The best order of 8 unequal ions on a ring

8 classical particles move on a circle of radius 1: 4 of kind A (charge q = 1), 2 of kind B (charge q = 2) and 2 of kind C (charge q = 3). A pair at chord distance r adds qq′/r. Find the order in the ground state, and enclose its energy E₀.

Bounds, including the cost of other orders, are rounded outwards (lower ones down, upper ones up), and the closest rival's energy down and its slack up. Percentages come from the printed bounds.

Clusters first. Each pair is best off diametrically opposite, which gives AA 6 × 0.5, AB 8 × 1, AC 8 × 1.5, BB 1 × 2, BC 4 × 3, CC 1 × 4.5. So E₀ ≥ 41.5. The sum of a triple's three such pair energies has the minimum (certified as below) AAA 1.732 (×4), AAB 2.859 (×12), AAC 3.954 (×12), ABB 4.569 (×4), ABC 6.228 (×16), ACC 8.437 (×4), BBC 9.206 (×2), BCC 12.079 (×2). Each pair lies in 6 triples, and dividing the total by 6 gives E₀ ≥ 47.15. The 70 clusters of 4, divided by 15, give 51.62. The 56 clusters of 5, divided by 20, give 55.40.

In a fixed cyclic order a pair's angle θ stays between 0 and 2π, and with r = 2 sin(θ/2) its energy has a second derivative of at least (1/8)qq′. Under shifts δ with Σqδ = 0, the pairs' Taylor terms ½ × (1/8)qq′(δ − δ′)² add up to (7/8)Σqδ², as Σq = 14. So trial angles with net torques G (per radian) bound their whole order by E ≥ E_trial − Σ (2/7)G²/q. Take ABACABAC at 0, 41.4, 82.9, 131.4, 180, 221.4, 262.9, 311.4 degrees. For each later particle, a row gives the distance, the pair energy and the torque on that particle, each calculated from the angles.
A₁ | 0.707, 2.82906, 3.7434 | 1.324, 0.75533, 0.4276 | 1.823, 1.64581, 0.3716 | 2, 0.5, 0 | 1.871, 1.06901, −0.202 | 1.499, 0.66708, −0.2946 | 0.823, 3.64507, −4.0365
B₂ | 0.709, 2.82254, 3.725 | 1.414, 4.24264, 2.1213 | 1.871, 1.06901, 0.202 | 2, 2, 0 | 1.87, 1.06936, −0.2026 | 1.414, 4.24264, −2.1213
A₃ | 0.821, 3.65213, 4.0537 | 1.499, 0.66708, 0.2946 | 1.87, 1.06936, 0.2026 | 2, 0.5, 0 | 1.824, 1.64517, −0.3705
C₄ | 0.823, 3.64507, 4.0365 | 1.414, 4.24264, 2.1213 | 1.824, 1.64517, 0.3705 | 2, 4.5, 0
A₅ | 0.707, 2.82906, 3.7434 | 1.324, 0.75533, 0.4276 | 1.823, 1.64581, 0.3716
B₆ | 0.709, 2.82254, 3.725 | 1.414, 4.24264, 2.1213
A₇ | 0.821, 3.65213, 4.0537
particle | G | slack
A₁ | −0.0095 | 2.6×10⁻⁵
B₂ | 0.019 | 5.2×10⁻⁵
A₃ | −0.0278 | 0.00022
C₄ | 0.0183 | 3.2×10⁻⁵
A₅ | −0.0095 | 2.6×10⁻⁵
B₆ | 0.019 | 5.2×10⁻⁵
A₇ | −0.0278 | 0.00022
C₈ | 0.0183 | 3.2×10⁻⁵
The rows' pair energies sum to 11.11136 + 15.44619 + 7.53374 + 14.03288 + 5.2302 + 7.06518 + 3.65213. The minimum for ABACABAC is therefore in [64.07102, 64.07169].

trial for ABACABAC | lower | upper | gap/E₀
equal spacing | 61.8 | 64.3 | 3.9%
equilibrium rounded to 5° | 62.5 | 64.2 | 2.7%
equilibrium rounded to 1° | 64.017 | 64.075 | 0.091%
equilibrium rounded to 0.1° | 64.07102 | 64.07169 | 0.0010%
Measured from the final upper bound, the cluster bounds leave 35%, 26%, 19% and 14%.

The closest rival, ABABACAC, taken at 0, 41.3, 82, 122.6, 163.9, 212.5, 262, 311.4, has the torques 0.004, −0.005, −0.022, 0.026, −0.002, 0.013, −0.018, 0.005, so it can't go below its energy less its slack, 64.0897 − 0.0004 = 64.0893. Certifying all 33 orders (up to rotation and reflection) at their equilibria, in interval arithmetic, took 0.04 s. The table has the lowest 14 and the highest two.
rank | order | spacings, each to the nearest degree | E, at least
1 | ABACABAC | 41, 41, 49, 49, 41, 41, 49, 49 | 64.07164
2 | ABABACAC | 41, 41, 41, 41, 49, 49, 49, 49 | 64.0897
3 | AACABBAC | 32, 48, 49, 42, 51, 42, 49, 48 | 64.0927
4 | AABBACAC | 32, 40, 51, 42, 49, 49, 49, 48 | 64.1148
5 | AACABABC | 32, 48, 48, 41, 41, 41, 59, 48 | 64.1247
6 | AABCABAC | 32, 41, 59, 49, 41, 41, 48, 48 | 64.1296
7 | AABACABC | 32, 40, 41, 48, 49, 42, 60, 48 | 64.1358
8 | AABACBAC | 32, 40, 41, 49, 60, 42, 49, 48 | 64.1368
9 | AABABCAC | 32, 40, 41, 41, 60, 50, 49, 48 | 64.1524
10 | AABBCAAC | 32, 41, 51, 60, 48, 32, 48, 48 | 64.1580
11 | AABACACB | 31, 40, 41, 49, 49, 50, 59, 40 | 64.1616
12 | AAACABBC | 32, 31, 48, 49, 42, 52, 60, 48 | 64.1698
13 | AABCAABC | 32, 41, 59, 48, 32, 41, 59, 48 | 64.185
14 | AABCBAAC | 32, 41, 60, 60, 41, 32, 48, 48 | 64.190
32 | AAAABBCC | 31, 30, 31, 40, 51, 60, 69, 48 | 64.359
33 | AAAABCCB | 31, 30, 31, 40, 60, 69, 60, 40 | 64.406
The first equilibrium's energy is at most 64.07165. So 64.07164 ≤ E₀ ≤ 64.07165, and the ground state is ABACABAC. Any inequivalent order costs at least 0.018 more, about 0.028% of E₀.